Anticommuting sets for seven Pauli strings on three qubits

Each site has a spin ½ with Pauli matrices X, Y, Z, and a string is a product of these. Enclose the lowest eigenvalue E₀ of
  (a) H = −3Z₃ − 4Z₁X₂ − 2Z₁Z₃ + 4X₁Y₃ + X₁Z₂Z₃ + 2X₁Y₂Z₃ − 4Y₁Y₂Z₃
  (b) H = 2Z₃ + Z₁X₂ + 4Z₁Z₃ + 4X₁Y₃ − 4X₁Z₂Z₃ − X₁Y₂Z₃ + 3Y₁Y₂Z₃
  (c) H = −Z₃ + Z₁X₂ − Z₁Z₃ − X₁Y₃ + X₁Z₂Z₃ − X₁Y₂Z₃ − Y₁Y₂Z₃

Bounds are rounded outwards (lower ones down, upper ones up). Percentages come from the rounded numbers as printed.

(a) Giving each term its own lowest eigenvalue, E₀ ≥ −20. These terms anticommute:
  Z₃ with X₁Y₃
  Z₁X₂ with X₁Y₃
  Z₁Z₃ with X₁Z₂Z₃, X₁Y₂Z₃, Y₁Y₂Z₃
  X₁Y₃ with X₁Z₂Z₃, X₁Y₂Z₃
  X₁Z₂Z₃ with X₁Y₂Z₃
  X₁Y₂Z₃ with Y₁Y₂Z₃
A sum Σ aP of mutually anticommuting strings squares to Σ a², so it is at least −√(Σ a²). Splitting the terms into such groups,
  −4Z₁X₂ + 4X₁Y₃ ≥ −√(16 + 16) = −4√2
  −2Z₁Z₃ + 2X₁Y₂Z₃ − 4Y₁Y₂Z₃ ≥ −√(4 + 4 + 16) = −2√6
  −3Z₃ + X₁Z₂Z₃ ≥ −4 (term by term)
and E₀ ≥ −4 − 4√2 − 2√6 ≥ −14.5559.

Putting a = ⟨P⟩ gives Σ⟨P⟩² ≤ 1 on any such set. These inequalities can be added with weights, even where the sets overlap. The weighted sets
  4 × {Z₁Z₃, X₁Y₂Z₃, Y₁Y₂Z₃}
  4 × {Z₁X₂, X₁Y₃}
  3 × {Z₃, X₁Y₃}
  1 × {X₁Y₃, X₁Z₂Z₃, X₁Y₂Z₃}
add up to 3⟨Z₃⟩² + 4⟨Z₁X₂⟩² + 4⟨Z₁Z₃⟩² + 8⟨X₁Y₃⟩² + ⟨X₁Z₂Z₃⟩² + 5⟨X₁Y₂Z₃⟩² + 4⟨Y₁Y₂Z₃⟩² ≤ 12. By Cauchy–Schwarz, with each squared coupling divided by its coefficient in that sum,
  ⟨H⟩² ≤ 12·(9/3 + 16/4 + 4/4 + 16/8 + 1 + 4/5 + 16/4) = 948/5,
so E₀ ≥ −13.7696.

For an upper bound, take the state (unnormalized, with Z = 1 on ↑):
  7|↑↑↑⟩ − i|↑↑↓⟩ + 7|↑↓↑⟩ + i|↑↓↓⟩ + (4 + 2i)|↓↑↑⟩ − 2i|↓↑↓⟩ + (−4 − 2i)|↓↓↑⟩ − 2i|↓↓↓⟩ on sites 1, 2 and 3, with ⟨Z₃⟩ = ⟨Z₁X₂⟩ = 32/37, ⟨X₁Y₃⟩ = −18/37, ⟨Z₁Z₃⟩ = 16/37, ⟨X₁Y₂Z₃⟩ = −14/37, ⟨X₁Z₂Z₃⟩ = 26/37, ⟨Y₁Y₂Z₃⟩ = 30/37
This gives ⟨H⟩ = −3·(32/37) − 4·(32/37) − 2·(16/37) + 4·(−18/37) + 26/37 + 2·(−14/37) − 4·(30/37) = −450/37 ≤ −12.1621.

Hence −13.7696 ≤ E₀ ≤ −12.1621, a gap of 13% of the trial energy's depth below the spectrum's mean (at 0). Numerically (uncertified) E₀ ≈ −12.2158, so the lower bound has 97% of the slack. In the numerical ground state the sets have Σ⟨P⟩² ≈ 0.98, 0.99, 0.99, 0.83. Equality in the bound would need, among other things, ⟨X₁Z₂Z₃⟩ ≈ −0.87, ⟨Y₁Y₂Z₃⟩ ≈ 0.87 and ⟨Z₁X₂⟩ ≈ 0.87, where that state has 0.63, 0.76 and 0.86.

(b) Term by term, E₀ ≥ −19. Grouping the terms,
  4Z₁Z₃ + 3Y₁Y₂Z₃ ≥ −√(16 + 9) = −5
  −4X₁Z₂Z₃ − X₁Y₂Z₃ + 4X₁Y₃ ≥ −√(16 + 1 + 16) = −√33
  Z₁X₂ + 2Z₃ ≥ −3 (term by term)
and E₀ ≥ −8 − √33 ≥ −13.7446.

The weighted sets
  2 × {Z₁Z₃, X₁Z₂Z₃, X₁Y₂Z₃}
  3 × {Z₁Z₃, X₁Y₂Z₃, Y₁Y₂Z₃}
  1 × {Z₁X₂, X₁Y₃}
  2 × {Z₃, X₁Y₃}
  2 × {X₁Y₃, X₁Z₂Z₃, X₁Y₂Z₃}
add up to 2⟨Z₃⟩² + ⟨Z₁X₂⟩² + 5⟨Z₁Z₃⟩² + 5⟨X₁Y₃⟩² + 4⟨X₁Z₂Z₃⟩² + 7⟨X₁Y₂Z₃⟩² + 3⟨Y₁Y₂Z₃⟩² ≤ 10. By Cauchy–Schwarz,
  ⟨H⟩² ≤ 10·(4/2 + 1 + 16/5 + 16/5 + 16/4 + 1/7 + 9/3) = 1158/7,
so E₀ ≥ −12.8620.

For an upper bound, take the state:
  i|↑↑↑⟩ − 7|↑↑↓⟩ + i|↑↓↑⟩ + 7|↑↓↓⟩ − 2i|↓↑↑⟩ + (4 + i)|↓↑↓⟩ + 2i|↓↓↑⟩ + (4 + i)|↓↓↓⟩ on sites 1, 2 and 3, with ⟨Z₃⟩ = ⟨Z₁X₂⟩ = −61/71, ⟨X₁Y₃⟩ = −36/71, ⟨Z₁Z₃⟩ = −35/71, ⟨X₁Y₂Z₃⟩ = 14/71, ⟨X₁Z₂Z₃⟩ = 52/71, ⟨Y₁Y₂Z₃⟩ = −60/71
This gives ⟨H⟩ = 2·(−61/71) − 61/71 + 4·(−35/71) + 4·(−36/71) − 4·(52/71) − 14/71 + 3·(−60/71) = −869/71 ≤ −12.2394.

Hence −12.8620 ≤ E₀ ≤ −12.2394, a gap of 5.1% of the trial energy's depth below the spectrum's mean (at 0). Numerically E₀ ≈ −12.3323, so the lower bound has 85% of the slack. In the ground state the sets have Σ⟨P⟩² ≈ 0.84, 0.98, 0.98, 0.98, 0.84. Equality in the bound would need, among other things, ⟨Z₁Z₃⟩ ≈ −0.62, ⟨X₁Y₃⟩ ≈ −0.62 and ⟨X₁Z₂Z₃⟩ ≈ 0.78, where that state has −0.55, −0.55 and 0.72.

(c) Term by term, E₀ ≥ −7. Grouping the terms,
  −Z₁Z₃ − X₁Y₂Z₃ − Y₁Y₂Z₃ ≥ −√(1 + 1 + 1) = −√3
  X₁Z₂Z₃ − X₁Y₃ ≥ −√(1 + 1) = −√2
  Z₁X₂ − Z₃ ≥ −2 (term by term)
and E₀ ≥ −2 − √2 − √3 ≥ −5.1463.

The weighted sets
  1 × {Z₁Z₃, X₁Z₂Z₃, X₁Y₂Z₃}
  1 × {Z₁Z₃, X₁Y₂Z₃, Y₁Y₂Z₃}
  1 × {Z₁X₂, X₁Y₃}
  1 × {Z₃, X₁Y₃}
add up to ⟨Z₃⟩² + ⟨Z₁X₂⟩² + 2⟨Z₁Z₃⟩² + 2⟨X₁Y₃⟩² + ⟨X₁Z₂Z₃⟩² + 2⟨X₁Y₂Z₃⟩² + ⟨Y₁Y₂Z₃⟩² ≤ 4. By Cauchy–Schwarz,
  ⟨H⟩² ≤ 4·(1 + 1 + 1/2 + 1/2 + 1 + 1/2 + 1) = 22,
so E₀ ≥ −√22 ≥ −4.6905.

For an upper bound, start from the state with Z₁ = Z₃ = 1, X₂ = −1. With c = cos θ and s = sin θ, U = exp(iθG/2) has U†PU = cP + i·sPG if P anticommutes with G. Apply U in turn for
  G = Y₁Z₂, c₁ = 3/5, s₁ = 4/5
  G = Y₁Y₂, c₂ = 21/29, s₂ = −20/29
  G = X₁X₃, c₃ = 24/25, s₃ = 7/25
Only products of the fixed strings have nonzero means in the starting state, so ⟨Z₃⟩ = c₃ = 24/25, ⟨Z₁X₂⟩ = −c₃ = −24/25, ⟨Z₁Z₃⟩ = c₁c₂ = 63/145, ⟨X₁Y₃⟩ = s₃ = 7/25, ⟨X₁Z₂Z₃⟩ = −s₁c₃ = −96/125, ⟨X₁Y₂Z₃⟩ = −c₁s₂c₃ = 288/725, ⟨Y₁Y₂Z₃⟩ = s₁ = 4/5. This gives ⟨H⟩ = −24/25 − 24/25 − 63/145 − 7/25 − 96/125 − 288/725 − 4/5 ≤ −4.5997.

Hence −4.6905 ≤ E₀ ≤ −4.5997, a gap of 2.0% of the trial energy's depth below the spectrum's mean (at 0). Numerically E₀ ≈ −4.6083, so the lower bound has 91% of the slack. In the ground state the sets have Σ⟨P⟩² ≈ 0.93, 0.99, 1.00, 1.00. Equality in the bound would need, among other things, ⟨X₁Y₃⟩ ≈ 0.43, ⟨X₁Z₂Z₃⟩ ≈ −0.85 and ⟨X₁Y₂Z₃⟩ ≈ 0.43, where that state has 0.31, −0.78 and 0.39.